Choosing moments to bound the energy of a 10-site piece of the triangular lattice in the attractive Hubbard model

The sites, with one orbital each, lie on a triangular grid:

 1   2   3   4   5
   6   7   8   9
        10

The 17 nearest-neighbour bonds are 1–2–3–4–5, 6–7–8–9, 1–6, 2–6, 2–7, 3–7, 3–8, 4–8, 4–9, 5–9, 7–10 and 8–10. The Hamiltonian is H = −t Σ hᵢⱼ + U Σ nᵢ↑nᵢ↓, where hᵢⱼ = Σσ (c†ᵢσ cⱼσ + h.c.) hops along a bond. Here t = 1 and U = −2, so energies are in units of t.

E₀ is the lowest energy of this finite lattice model with six electrons. Which of 11 families of constraints raise a lower bound on it most?

Bounds are rounded outwards (lower ones down, upper ones up), and in the table of candidates, shares between 1.5% and 2% are rounded down. Unless stated otherwise, gaps and percentages come from the printed numbers.

The one-electron levels are −3.769, −2.414, −1.242, −0.349, 0.414, 0.767, 1, 1.594 and 2 (twice), so six free electrons close a shell below a gap of 0.893, at a total of −14.85. With the interaction, the best determinant found gives E₀ ≤ −16.7000, and a Lanczos vector of spin 0 over 14,400 determinants gives E₀ ≤ −17.0908. Their difference, 0.3908, serves as the correlation energy.

A ground state makes the matrix ⟨A†B⟩ positive semidefinite for A, B in any list of operators, and has ⟨A†(Σnᵢ − 6)⟩ = 0, so the least ⟨H⟩ under these conditions is a lower bound. The first list has 1, cᵢσ, nᵢ, nᵢ↑nᵢ↓, cᵢ↑cᵢ↓, the spins Sᵢ and their adjoints. Averaging over spin rotations and the symmetry (1↔5, 2↔4, 6↔9, 7↔8) leaves 183 unknown moments, and the bound is −20.8511, which up to rounding is the free value plus U for three pairs. No state has the optimal moments found. They make site 2 empty, single and double with probabilities p₀ = 0.672, p₁ = 0.000 and p₂ = 0.328, for which Cauchy–Schwarz limits √(⟨h₁₂⟩² + ⟨h₂₃⟩² + ⟨h₂₆⟩² + ⟨h₂₇⟩²) to √(8p₁)(√p₀ + √p₂) = 0.00, yet they have √(1.125² + 0.449² + 1.240² + 0.701²) = 1.87.

At site 6 the equations of motion are
  [c₆↑, H] = −c₁↑ − c₂↑ − c₇↑ − 2n₆↓c₆↑,
  [n₆↓c₆↑, H] = −2n₆↓c₆↑ − (n₆↓c₁↑ − S⁻₆c₁↓ + c†₁↓c₆↑c₆↓) − (n₆↓c₂↑ − S⁻₆c₂↓ + c†₂↓c₆↑c₆↓) − (n₆↓c₇↑ − S⁻₆c₇↓ + c†₇↓c₆↑c₆↓).
They suggest some of these 11 candidates, each taken together with adjoints, spin-rotated images and i ↔ j:
- Hubbard operators: nᵢ↓cᵢ↑ on the 10 sites
- hops: Σσ c†ᵢσ cⱼσ on the 17 bonds
- spin-flip hops: c†ᵢ↑cⱼ↓ on the 17 bonds
- spin-dressed electrons: Sᶻᵢcⱼ↑ + S⁻ᵢcⱼ↓ on the 17 bonds
- pair-dressed holes: c†ⱼ↓cᵢ↑cᵢ↓ on the 17 bonds
- spin-3/2 operators: S⁺ᵢcⱼ↓ on the 17 bonds
- distant charge dressings: nᵢcₖ↑ on the 16 pairs i, k two bonds apart
- distant pairs: cᵢσ cₖσ′ on the 16 pairs i, k two bonds apart
- two-site density matrices: ρ ⪰ 0 on the 17 bonds
- three-site density matrices: ρ ⪰ 0 on the 31 connected triples
- stationarity conditions: ⟨[H, A†B]⟩ = 0, true of any eigenstate, for A and B of the form cᵢ↑ or nᵢ↓cᵢ↑

Each round tries every candidate left. The table gives the share of the remaining gap that it closes, and the best is kept. A row ends when its family is kept, and too large means over 3500 moments. We stop after six rounds. Figures for sets whose bounds aren't printed use unrounded values.

candidate | round 1 | round 2 | round 3 | round 4 | round 5 | round 6
Hubbard operators | 93%
hops | 58% | 0% | 1% | 8% | 3% | too large
spin-flip hops | 60% | 0% | 1% | 1.7% | 0.4% | too large
spin-dressed electrons | 61% | 37%
pair-dressed holes | 0% | 24% | 31% | 45%
spin-3/2 operators | 0% | 0% | 12% | 1.5% | 0.1% | too large
distant charge dressings | 0% | 31% | 25% | 21% | 20%
distant pairs | 0% | 0% | <0.1% | 0.1% | <0.1% | too large
two-site density matrices | 55% | 3% | 5% | 0% | 0% | 0%
three-site density matrices | 79% | 24% | 38%
stationarity conditions | 0% | 1% | 1% | 12% | 12% | 13%

round | added | moments | largest block | seconds for the kept set | E₀ ≥ | gap/correlation energy
1 | Hubbard operators | 254 | 12 | 0.08 | −17.3571 | 68%
2 | spin-dressed electrons | 760 | 29 | 0.5 | −17.2583 | 43%
3 | three-site density matrices | 1647 | 29 | 4.1 | −17.1946 | 27%
4 | pair-dressed holes | 2303 | 46 | 8.8 | −17.1476 | 15%
5 | distant charge dressings | 3458 | 63 | 21 | −17.1364 | 12%
6 | stationarity conditions | 3482 | 63 | 26 | −17.1305 | 10%

The distant charge dressings work together with the Hubbard operators: they raise the bound by under 0.001 in round 1, but by 0.083 in round 2. Once the Hubbard operators are in, the gain from three-site density matrices falls from 2.954 to 0.064. Leaving one family out of the final set multiplies its gap by 4.4 (Hubbard operators), 2.1 (spin-dressed electrons), 1.69 (three-site density matrices), 1.92 (pair-dressed holes), 1.26 (distant charge dressings) and 1.15 (stationarity conditions).

Here are some uncertified moments of the optima found, beside the symmetry-averaged trial state's. Spin correlations are left out where the energy needn't fix them yet.

moment | round 1 | round 2 | round 6 | trial state
⟨n₁⟩ | 0.565 | 0.583 | 0.595 | 0.601
⟨n₂⟩ | 0.670 | 0.664 | 0.671 | 0.670
⟨n₃⟩ | 0.423 | 0.388 | 0.337 | 0.324
⟨n₆⟩ | 0.595 | 0.593 | 0.591 | 0.595
⟨n₇⟩ | 0.673 | 0.676 | 0.686 | 0.691
⟨n₁₀⟩ | 0.573 | 0.581 | 0.577 | 0.561
⟨n₁↑n₁↓⟩ | 0.150 | 0.158 | 0.146 | 0.142
⟨n₂↑n₂↓⟩ | 0.167 | 0.160 | 0.155 | 0.153
⟨n₃↑n₃↓⟩ | 0.107 | 0.083 | 0.049 | 0.041
⟨n₆↑n₆↓⟩ | 0.147 | 0.143 | 0.131 | 0.131
⟨n₇↑n₇↓⟩ | 0.166 | 0.159 | 0.154 | 0.153
⟨n₁₀↑n₁₀↓⟩ | 0.178 | 0.179 | 0.149 | 0.133
⟨h₁₂⟩ | 1.024 | 1.035 | 1.076 | 1.090
⟨h₁₆⟩ | 1.053 | 1.042 | 1.071 | 1.087
⟨h₂₃⟩ | 0.525 | 0.492 | 0.455 | 0.434
⟨h₂₆⟩ | 1.141 | 1.155 | 1.192 | 1.204
⟨h₂₇⟩ | 0.731 | 0.734 | 0.709 | 0.698
⟨h₃₇⟩ | 0.764 | 0.778 | 0.782 | 0.791
⟨h₆₇⟩ | 0.567 | 0.561 | 0.519 | 0.503
⟨S₁·S₂⟩ | – | −0.082 | −0.091 | −0.092
⟨S₁·S₆⟩ | – | −0.085 | −0.092 | −0.093
⟨S₂·S₃⟩ | – | −0.019 | −0.020 | −0.018
⟨S₂·S₆⟩ | – | −0.103 | −0.109 | −0.111
⟨S₂·S₇⟩ | – | −0.041 | −0.041 | −0.040
⟨S₃·S₇⟩ | – | −0.046 | −0.052 | −0.053

With the multipliers checked in interval arithmetic, the families kept give −17.1305 ≤ E₀ ≤ −17.0908. For other values of U, here is the bracket with the first list and Hubbard operators, and the share of it that one more family closes.

U | −8 | 1 | 2 | 4 | 8 | 16
E₀ ≤ | −28.811 | −14.018 | −13.339 | −12.329 | −11.152 | −10.135
E₀ ≥ | −29.778 | −14.092 | −13.575 | −12.916 | −12.222 | −11.651
hops | 0% | 0% | 0% | 0% | 0% | 0%
spin-flip hops | 0% | 0% | 0% | 0% | 0% | 0%
spin-dressed electrons | 9% | 67% | 68% | 67% | 67% | 66%
pair-dressed holes | 16% | 37% | 34% | 27% | 18% | 11%
spin-3/2 operators | 0% | 0% | 0% | 0% | 0% | 0%
distant charge dressings | 13% | 37% | 33% | 26% | 19% | 15%
distant pairs | 0% | 0% | 0% | 0% | 0.1% | 0.2%
two-site density matrices | 2% | 6% | 6% | 6% | 6% | 6%
three-site density matrices | 16% | 39% | 43% | 48% | 52% | 53%
stationarity conditions | 1% | 6% | 8% | 11% | 12% | 12%